Sums of squares for a spin-½ chain of period two with XYY, XZ and X terms

Each cell n ∈ ℤ has two spins ½, with Pauli matrices (Xₙ, Yₙ, Zₙ) and (X′ₙ, Y′ₙ, Z′ₙ), and

H = Σₙ [XₙY′ₙYₙ₊₁ + X′ₙZₙ₊₁ + X′ₙ − 2 Xₙ].

Bound the ground-state energy per cell, e, by writing H as a constant plus squares.

Bounds are rounded outwards (lower ones down, upper ones up), but values after ≈ are rounded to the nearest. Gaps come from the printed numbers, unless stated otherwise.

Term by term, e ≥ −5. Anticommuting terms do better: (X′₁Z₂ − 2X₂)² = 5 and (X₁Y′₁Y₂ + X′₁)² = 2, so e ≥ −√5 − √2 ≥ −3.651.

A square A†A has a nonnegative mean, and a Pauli string's lies in [−1, 1]. Write ≃ for equality once summed over translates.
A = 10Y′₁ − 11iZ′₁ + 4iX₁X₂ has A†A = 237 + 220X′₁ − 88X₁Z′₁X₂.
B = 5 − 4X₂ + 2X′₁Z₂ + 2X₁Y′₁Y₂ has B†B = 49 − 40X₂ + 20X′₁Z₂ + 20X₁Y′₁Y₂ + 8X₁Z′₁X₂ ≃ 49 − 40X₁ + 20X′₁Z₂ + 20X₁Y′₁Y₂ + 8X₁Z′₁X₂.
The summand of H is then ≃ (1/220) A†A + (1/20) B†B − 194/55, so e ≥ −194/55 ≈ −3.5273.

A better choice:
C = 1 + X′₁ + Z₂ + X′₁Z₂ has C†C = 4 + 4X′₁ + 4Z₂ + 4X′₁Z₂ ≃ 4 + 4Z₁ + 4X′₁ + 4X′₁Z₂.
D = 5 − 4X₂ − 2Z₂ + 2X₁Y′₁Y₂ has D†D = 49 − 40X₂ − 20Z₂ + 20X₁Y′₁Y₂ ≃ 49 − 40X₁ − 20Z₁ + 20X₁Y′₁Y₂.
The summand of H is then ≃ 0.25 C†C + 0.05 D†D − 3.45, so e ≥ −3.45.

Matrix-product states of bond dimension χ give e ≤ −3.41481 (χ = 2) and −3.41497 (χ = 4 to 32). From its unrounded means, the best has ⟨C†C⟩ = 0.0059 and ⟨D†D⟩ = 0.671. With their weights these contribute 0.0015 + 0.0336 = 0.0351, which up to rounding is its excess over −3.45. The best product state found has −3.23607, which puts the correlation energy at about 0.17890. Gaps to −3.41497 below are fractions of that.

A semidefinite program finds the best squares built from all strings, of limited length, in a window of sites (ordered 1, 1′, 2, …), with leftover terms of H bounded by their size:

most factors | most sites spanned | window | strings | e ≥ | gap | time
1 | 1 | 4 | 13 | −4.237 | 459% | 0.01 s
1 | 1 | 12 | 37 | −4.237 | 459% | 0.03 s
2 | 2 | 4 | 40 | −3.431 | 9.0% | 0.03 s
2 | 2 | 10 | 112 | −3.4161 | 0.63% | 0.6 s
2 | 3 | 6 | 100 | −3.4161 | 0.63% | 0.3 s
3 | 3 | 4 | 112 | −3.429 | 7.8% | 0.2 s
3 | 3 | 6 | 208 | −3.41516 | 0.11% | 4 s
2 | 3 | 10 | 184 | −3.41557 | 0.34% | 5 s

So −3.41516 ≤ e ≤ −3.41497. The lower bound comes from the row (3, 3, 6), by a separate certificate that is not printed. The row (2, 3, 6) falls from −3.4161 to −3.4163 when the squares may not use X′ₙYₙ₊₁ anywhere, −3.41621 without Zₙ, −3.41621 without Xₙ, −3.4162 without Y′ₙYₙ₊₁, −3.41611 without Z′ₙYₙ₊₁ and −3.41611 without Y′ₙZₙ₊₁. Dropping X′ₙZₙ₊₁ or Z′ₙZₙ₊₁ alone widens its unrounded gap by under 8%. Other strings, which it uses no more than these, were not tested.

uncertified mean | best row's optimum | trial state
XₙY′ₙYₙ₊₁ | −0.326 | −0.325
X′ₙZₙ₊₁ | −0.473 | −0.472
X′ₙ | −0.917 | −0.918
Xₙ | 0.850 | 0.850
Zₙ | 0.391 | 0.392